An entropy bound for a polygonal well

A particle in the plane has H = −∇² + N² (ħ²/2m = 1), where N = max[|−3x − 3y|, |2x − 3y|, |3x + y|]. Enclose its lowest energy E₀.

Bounds are rounded outwards (lower ones down, upper ones up). Percentage gaps come from the rounded numbers as printed.

Cut the polygon N ≤ 1 into triangles from the origin, which come in opposite pairs. Half of the polygon's sides are
  −3x − 3y = 1 from (−1/3, 0) to (0, −1/3): area 1/18, |∇N|² = 18
  2x − 3y = 1 from (0, −1/3) to (4/11, −1/11): area 2/33, |∇N|² = 13
  3x + y = 1 from (4/11, −1/11) to (1/3, 0): area 1/66, |∇N|² = 10
So its area is A = 2(1/18 + 2/33 + 1/66) = 26/99, and |∇N|² has the mean μ = 2(1 + 26/33 + 5/33)/(26/99) = 192/13.

The logarithmic Sobolev inequality and Gibbs's principle give βE₀ ≥ 2 + ln(πβ/Z) for every β > 0, where Z = ∫exp(−βN²) = A/β. The best β makes the right side 2. The logarithmic Sobolev bound is E₀ ≥ 2√(π/A) = 2√(99π/26) = 3√286·√π/13 > 6.91.

A maximum exceeds an average, so N² ≥ (1/2)(−3x − 3y)² + (1/2)(2x − 3y)² = 13x²/2 + 3xy + 9y². With that oscillator's matrix M, E₀ ≥ √(tr M + 2√det M) = √(31/2 + 2√(225/4)) = √122/2 > 5.52, which is worse.

The state exp(−aN²/2) has the energy μa + 1/a. The best width of the trial state gives E₀ ≤ 2√μ = 2√(192/13) = 16√39/13 < 7.69.

So 6.91 ≤ E₀ ≤ 7.69, a gap of 10% of the upper bound. A grid gives about 7.06 (uncertified).